A renormalized lower bound for the spin-1 Heisenberg chain with biquadratic exchange

Each site n ∈ ℤ has a spin Sₙ of length 1 (ħ = 1), and

H = Σₙ [Sₙ·Sₙ₊₁ + 0.4 (Sₙ·Sₙ₊₁)²].

Bound the ground-state energy per site, e, by consistent marginals that a matrix-product tensor compresses.

Bounds are rounded outwards (lower ones down, upper ones up). Gaps come from the printed numbers.

Take the matrix-product state with A(+) = [[2, 0], [9, −2]], A(0) = [[−6, 3], [3, 6]] and A(−) = [[−2, −9], [0, 2]]. On the entries 11, 12, 22 of a symmetric M, its transfer map M → ΣAMAᵀ is [[44, 0, 90], [0, −35, 0], [90, 0, 44]], with leading eigenvalue 134. Contracting with the fixed point [[0.500, 0], [0, 0.500]] (shown rounded) on both sides gives ⟨Sₙ·Sₙ₊₁⟩ = −1.3287 and ⟨(Sₙ·Sₙ₊₁)²⟩ = 2.0000, so e ≤ −0.5287. Bond dimension χ = 48 gives e ≤ −0.53675. The best product state found has −0.20000, which puts the correlation energy at about 0.33675. Gaps to −0.53675, in brackets below, are fractions of that.

Minimizing the energy over density matrices of a window whose left and right marginals agree gives e ≥ −0.60001 on 2 sites (19%), −0.60001 on 3 (19%), −0.5453 on 4 (2.5%) and −0.5404 on 5 (1.1%), the last in 0.2 s.

Beyond four sites, keep only ω = (1⊗W⊗1)ρ(1⊗W⊗1)ᵀ, of side 9χ², where W sends the inner spins to the product of their matrices: ++ → [[4, 0], [0, 4]], +0 → [[−12, 6], [−60, 15]], +− → [[−4, −18], [−18, −85]], 0+ → [[15, −6], [60, −12]], 00 → [[45, 0], [0, 45]], 0− → [[12, 60], [−6, −15]], −+ → [[−85, 18], [18, −4]], −0 → [[−15, −60], [6, 12]], −− → [[4, 0], [0, 4]], and so on. If R and L multiply in one more spin's matrix on the right and on the left, the next length's ω′ ⪰ 0 has tr_right ω′ = (1⊗R)ω(1⊗R)ᵀ and tr_left ω′ = (L⊗1)ω(L⊗1)ᵀ. The state is also averaged over rotations about z and the rotation by π about x, which the four-site ρ must respect. The true state meets all these conditions whatever the tensor, so each entry below is a lower bound on e. A column ends when it stalls, closes the gap or grows costly.

sites | side of ρ | the tensor above | a χ = 3 tensor with energy −0.5340
6 | 729 | −0.5401 (0.99%), 0.1 s | −0.53771 (0.29%), 0.9 s
8 | 6561 | −0.5395 (0.82%), 0.2 s | −0.53751 (0.23%), 2 s
12 | 3¹² | −0.5394 (0.79%), 0.3 s | −0.53747 (0.21%), 6 s
16 | 3¹⁶ | −0.5394 (0.79%), 0.5 s | −0.53747 (0.21%), 10 s

Compression leaves a gap of 0.00072 at best in this table, 5.1 times smaller than the 0.00365 of five full sites. A random χ = 2 tensor gives −0.5399 (0.94%) on 12 sites. Altogether −0.53747 ≤ e ≤ −0.53675. The lower bound comes from the table's entry for 16 sites and χ = 3, and the upper from the state with χ = 48, by separate certificates that are not printed.

uncertified mean | optimum on 16 sites, χ = 3 | a trial state of large χ
Sₙ·Sₙ₊₁ | −1.2870 | −1.2950
(Sₙ·Sₙ₊₁)² | 1.8738 | 1.8955